The head of the 1 ← 0 band of ²³Na¹³⁷Ba

For the ²Σ⁺ state of ²³Na¹³⁷Ba, with electron spin ignored, let ρ = r/(3.961 Å) > 0 be the scaled bond length and z = 1 − 1/ρ. At rotational quantum number J, in cm⁻¹,

H_J = 0.05459(−d²/dρ² + J(J + 1)/ρ²) + V, V = 37930z² − 50000z³ − 107400z⁴ − 66600z⁵ + 1400000z⁶.

The constant B = 0.05459 belongs to the reduced mass 19.684 u. V was fitted to B3LYP/def2-TZVPP energies from 3.49 to 4.77 Å (rms error 0.5 cm⁻¹ about its unrounded minimum) and made to keep a single well outside that range; the rounded numbers define H_J.

Its eigenvalues are E(v, J), v = 0, 1, …. The R branch has lines R(J) = E(1, J + 1) − E(0, J). Find a J at which they stop rising and turn back, and prove it. All claims are about this model, not about experiment.

Bounds, including derived ones, are rounded outwards (lower ones down, upper ones up). Widths come from the rounded bounds, not all of which are printed.

An uncertified grid solution has rotational constants B₀ = 0.0543596 and B₁ = 0.0538889. With m = J + 1 the lines are then near 89.43 + 0.1082485m − 0.0004707m², highest at J ≈ 114.0. The centrifugal term −4Dm³, with D = 0.05459²/37930 = 7.86×10⁻⁸, moves this to 103.1, and the grid's own lines peak at J = 96. A proof needs opposite signs for

R(96) − R(95) = E(1, 97) − E(1, 96) − E(0, 96) + E(0, 95),
R(97) − R(96) = E(1, 98) − E(1, 97) − E(0, 97) + E(0, 96).

Upper bounds alone decide neither. Sharp lower bounds up to v = 1 need a rough one on v = 2. Sturm's theorem gives V ≥ 21600(z + 0.006)² − 1.9 on z < 1. This Kratzer potential has the exact levels 21600·1.006²·(1 − g/n²) − 1.9, with g = 21600/0.05459 = 395676.864 and n = v + ½ + √(g + (J + ½)²). Hence E(2, 95) ≥ 657.55 (n = 638.736681), E(2, 96) ≥ 667.56 (n = 638.887550), E(2, 97) ≥ 677.66 (n = 639.039955) and E(2, 98) ≥ 687.86 (n = 639.193893).

At J = 97, the 2 functions ρ^(802.4 + k) exp(−787ρ), k = 0, 1, have Ritz values θ = 554.801, 639.627, rounded up. The residuals (H − θᵢ)φᵢ of the Ritz vectors have the Gram matrix

G ≈ [4.318, −1.108; −1.108, 16.53].

The distances to 677.66 are d = 122.9, 38.03. Lehmann's lower bounds are the eigenvalues of the matrix form of Temple's formula,

θᵢδᵢⱼ − Gᵢⱼ/√(dᵢdⱼ) ≈ [554.766, 0.016; 0.016, 639.192],

namely E(0, 97) ≥ 554.765 and E(1, 97) ≥ 639.192.

The table's first two rows take their upper bounds from ρ^802.4 to ρ^803.4, times exp(−787ρ), and each later row adds one power at either end. Widths of enclosures are relative to 2B = 0.10918, the spacing of lines near the band's origin. Bounds that are not printed are kept to 8 decimals. Lehmann's times leave out optimizing the Kratzer potential and the exponents.

lower bounds | width of E(0, 97) | width of E(1, 97) | R(96) − R(95) | R(97) − R(96) | time
Kratzer | 9460% | 26000% | [−39, 39] | [−39, 39] | 200 ms
Lehmann, 2 functions | 33% | 398% | [−0.48, 0.48] | [−0.48, 0.48] | 20 ms
Lehmann, 4 functions | 0.086% | 388% | [−0.43, 0.43] | [−0.43, 0.43] | 20 ms
Lehmann, 6 functions | 0.031% | 0.74% | [0.0002, 0.0019] | [−0.0012, 0.0006] | 30 ms
Lehmann, 8 functions | 5.5×10⁻⁵% | 0.092% | [0.00096, 0.00116] | [−0.00043, −0.00020] | 30 ms
Lehmann, 10 functions | 1.8×10⁻⁵% | 0.0013% | [0.0010666, 0.0010693] | [−0.0003114, −0.0003084] | 40 ms
Lehmann, 12 functions | 9.2×10⁻⁶% | 3.7×10⁻⁵% | [0.00106794, 0.00106804] | [−0.00030989, −0.00030978] | 60 ms

Both signs are first decided with 8 functions. The last row gives

J | E(0, J) | E(1, J + 1) | R(J)
95 | [534.37750228, 534.37750229] | [629.40552334, 629.40552338] | [95.02802105, 95.02802110]
96 | [544.53090103, 544.53090104] | [639.55999008, 639.55999012] | [95.02908904, 95.02908909]
97 | [554.78399788, 554.78399789] | [649.81277709, 649.81277714] | [95.02877920, 95.02877926]

So the R branch of ²³Na¹³⁷Ba turns back at J = 96, about 5.60 cm⁻¹ above the band's origin. The rigid estimate 114.0 is 18 lines too late, and the corrected one, 103.1, is 7 lines too late.

Gaps and ratios use the printed bounds unless stated. Intermediate decimals and uncertified values are each rounded from full precision.